Casimir bounds for Fe₆ as a sulfide-bridged prismane

Sites 1, 2, 4, 5 are Fe³⁺ (s = 5/2); sites 3, 6 are Fe²⁺ (s = 2). H = Σ J Sᵢ·Sⱼ over 12 bonds (model values, cm⁻¹):
J = 400 on 1–2, 4–5
J = 300 on 1–5, 2–4
J = 250 on 1–6, 2–3, 3–4, 3–5, 4–6, 5–6
J = 100 on 1–3, 2–6
Bound E₀, the lowest of its 32,400 energies, by splitting H into solvable pieces.

Bounds are rounded outwards (lower ones down, upper ones up). Gaps, the slack and its shares come from the printed numbers.

If H is a sum of pieces, E₀ is at least the sum of their lowest eigenvalues. S(A) sums the spins on the sites A, so S(A)² = Σ s(s+1) + 2Σ Sᵢ·Sⱼ. Two such spins of sizes a and b, coupled to c (written a ⊗ b → c), have S(A)·S(B) = [c(c+1) − a(a+1) − b(b+1)]/2. Images are under (1 2)(3 6)(4 5).

Minimizing each bond, E₀ ≥ −2×400×(5/2)×(5/2 + 1) − 2×100×2×(5/2 + 1) − 2×300×(5/2)×(5/2 + 1) − 6×250×2×(5/2 + 1) = −24150. That would need S₁·S(2,3,5,6) = −2×8.75 − 2×7 = −31.5, below its minimum −25.

A star is a site with some of its neighbours. A linear program shares the couplings among stars:
  200 S₄·S(2,3,5,6) ≥ −200×(5/2)×(9 + 1) = −5000; likewise S₅·S(1,3,4,6)
  100 S₁·S(2,3,6) ≥ −100×(5/2)×(13/2 + 1) = −1875; likewise S₂·S(1,3,6)
  100 S₁·S(2,5,6) ≥ −100×(5/2)×(7 + 1) = −2000; likewise S₂·S(1,3,4)
  50 S₃·S(2,4,5) ≥ −50×2×(15/2 + 1) = −850; likewise S₆·S(1,4,5)
Pairs in several pieces get their full J: 4×100 = 400 on 1–2; 200 + 100 = 300 on 1–5; 2×100 + 50 = 250 on 1–6; 200 + 50 = 250 on 3–4, 3–5; 2×200 = 400 on 4–5 (and pairs equivalent by symmetry). So E₀ ≥ −2×5000 − 2×1875 − 2×2000 − 2×850 = −19450. No weights do better: ⟨Sᵢ·Sⱼ⟩ = −6.75 on 1–2; −5 on 1–3, 2–6, 3–4, 3–5, 4–6, 5–6; −6.25 on 1–5, 2–4; −7 on 1–6, 2–3; −8.75 on 4–5 obeys all such inequalities at this energy. But it makes S(1,2,3)² = 23.5 + 2×(−6.75 − 5 − 7) = −14, below its minimum 0.

Adding triangles:
  125 S₁·S(2,5,6) ≥ −125×(5/2)×(7 + 1) = −2500; likewise S₂·S(1,3,4)
  25 S₄·S(2,5,6) ≥ −25×(5/2)×(7 + 1) = −500; likewise S₅·S(1,3,4)
  25 S₁·S(2,5) ≥ −25×(5/2)×(5 + 1) = −375; likewise S₂·S(1,4)
  25 S(1,2,3)² ≥ 0; likewise S(1,2,6)²
  25 S(1,3,5)² ≥ 0; likewise S(2,4,6)²
  37.5 S(1,5,6)² ≥ 0; likewise S(2,3,4)²
  87.5 S(3,4,5)² ≥ 0; likewise S(4,5,6)²
Pairs in several pieces get their full J: 2×125 + 2×50 + 2×25 = 400 on 1–2; 2×50 = 100 on 1–3; 125 + 75 + 50 + 2×25 = 300 on 1–5; 125 + 75 + 50 = 250 on 1–6; 175 + 75 = 250 on 3–4; 175 + 50 + 25 = 250 on 3–5; 2×175 + 2×25 = 400 on 4–5 (and pairs equivalent by symmetry). Subtract the squares' s(s+1) terms, 700×8.75 + 350×6 = 8225. So E₀ ≥ −2×2500 − 2×500 − 2×375 − 8225 = −14975. Bicliques such as S(1,4)·S(2,3,5,6) gain nothing.

S(A)², S(B)² and S(A)·S(B) commute, so mixed pieces are solvable too, bonded or not:
  90 S₄·S(2,3,5,6) + 19 S(2,3,5,6)² is least at 5/2 ⊗ 5 → 5/2: 90×(−15) + 19×30 = −780 [2 images]
  200 S₁·S(2,5,6) + 36 S(2,5,6)² is least at 5/2 ⊗ 6 → 7/2: 200×(−17.5) + 36×42 = −1988 [2 images]
  80 S(3,6)·S(4,5) + 10 S(3,6)² + 100 S(4,5)² is least at 4 ⊗ 2 → 2: 80×(−10) + 10×20 + 100×6 = 0
  10 S₄·S(2,5,6) + 2 S(2,5,6)² is least at 5/2 ⊗ 6 → 7/2: 10×(−17.5) + 2×42 = −91 [2 images]
  −14 S₃·S(1,6) + 6 S(1,6)² is least at 2 ⊗ 3/2 → 7/2: −14×3 + 6×3.75 = −19.5 [2 images]
  −34 S₃·S(4,6) + 16 S(4,6)² is least at 2 ⊗ 3/2 → 7/2: −34×3 + 16×3.75 = −42 [2 images]
  −114 S₁·S₄ ≥ −114×(5/2)×(5/2) = −712.5; likewise S₂·S₅
Pairs in several pieces get their full J: 2×200 = 400 on 1–2; 72 + 38 + 4 − 14 = 100 on 1–3; 72 + 38 + 4 − 114 = 0 on 1–4; 200 + 90 + 10 = 300 on 1–5; 200 + 38 + 12 = 250 on 1–6; 90 + 80 + 72 + 38 + 4 − 34 = 250 on 3–4; 90 + 80 + 38 + 32 + 10 = 250 on 3–5; 2×38 + 20 − 2×14 − 2×34 = 0 on 3–6; 200 + 2×90 + 2×10 = 400 on 4–5 (and pairs equivalent by symmetry). Subtract the squares' s(s+1) terms, 472×8.75 + 216×6 = 5426. So E₀ ≥ −2×780 − 2×1988 − 2×91 − 2×19.5 − 2×42 − 2×712.5 − 5426 = −12692.

Any state's mean energy bounds E₀ from above. A collinear state with 2, 5, 6 down frustrates 1–3, 2–6, 3–4, 5–6 and gives −2×2500 − 2×1875 − 4×1250 + 2×500 + 2×1250 = −10250. In a coupled state Sᵢ acts as gᵢS(A) (projection theorem), with g = 1 at first. Joining A to B adds the energy K times the product S(A)·S(B), where K = Σ J gᵢgⱼ over the bonds between them:
  Align S(1,4) to 5: g = 1/2.
  Align S(2,5) to 5: g = 1/2.
  S(1,4) with S₆, 5 ⊗ 2 → 3: product (12 − 30 − 6)/2 = −12, K = 2×250×(1/2) = 250, energy −3000; g scales by (30 − 12)/12 = 3/2 and −1/2.
  S(1,4,6) with S₃, 3 ⊗ 2 → 5: product (30 − 12 − 6)/2 = 6, K = 100×(3/4) + 250×(3/4) = 262.5, energy 1575; g scales by (12 + 6)/30 = 3/5 and 2/5.
  S(1,3,4,6) with S(2,5), 5 ⊗ 5 → 0: product (0 − 30 − 30)/2 = −30, K = 2×400×(9/20)×(1/2) + 2×300×(9/20)×(1/2) + 2×250×(2/5)×(1/2) + 100×(−3/10)×(1/2) + 250×(−3/10)×(1/2) = 362.5, energy −10875.
So E₀ ≤ −3000 + 1575 − 10875 = −12300, with S = 0.

method | certified E₀ | relative gap to −12354
12 bonds | ≥ −24150 | 95.5%
+ 66 stars | ≥ −19450 | 57%
+ 8 triangles | ≥ −14975 | 21%
+ 30 bicliques | ≥ −14975 | 21%
13 pieces as above | ≥ −12692 | 2.7%
best mixed pieces found (<0.1 s) | ≥ −12678 | 2.6%
SDP, ⟨O†O⟩ ≥ 0 for O linear in the spins (9 moments, <0.1 s) | ≥ −14594 | 18%
SDP, O quadratic (75 moments, <0.1 s) | ≥ −12382 | 0.23%
collinear | ≤ −10250 | 17%
coupled | ≤ −12300 | 0.44%
diagonalization (blocks ≤ 470, 0.3 s) | −12355 to −12354 | 0

Uncertified ⟨Sᵢ·Sⱼ⟩, averaged over images, in the ground state (coupled state in brackets): −7.14 (−6.75) on 1–2, 3.19 (4.50) on 1–3, −6.53 (−6.75) on 1–5, −4.75 (−6.00) on 1–6, 2.72 (4.50) on 3–4, −5.19 (−6.00) on 3–5, −6.54 (−6.75) on 4–5. The last split's slack, −12354 + 12692 = 338, divides among its pieces by how far their means in that state (from unrounded correlations) exceed their minima:
piece | mean | minimum | share with images
80 S(3,6)·S(4,5) + 10 S(3,6)² + 100 S(4,5)² | 166 | 0 | 49%
200 S₁·S(2,5,6) + 36 S(2,5,6)² | −1965 | −1988 | 14%
−34 S₃·S(4,6) + 16 S(4,6)² | −19 | −42 | 14%
90 S₄·S(2,3,5,6) + 19 S(2,3,5,6)² | −759 | −780 | 12%
−14 S₃·S(1,6) + 6 S(1,6)² | −11.7 | −19.5 | 5%
−114 S₁·S₄ | −705.4 | −712.5 | 4%
10 S₄·S(2,5,6) + 2 S(2,5,6)² | −87.1 | −91 | 2%

Diagonalization finds S = 1 for the ground state, not the coupled state's 0. It puts other total spins, led by 0, above −12326, so at least 28 cm⁻¹ higher.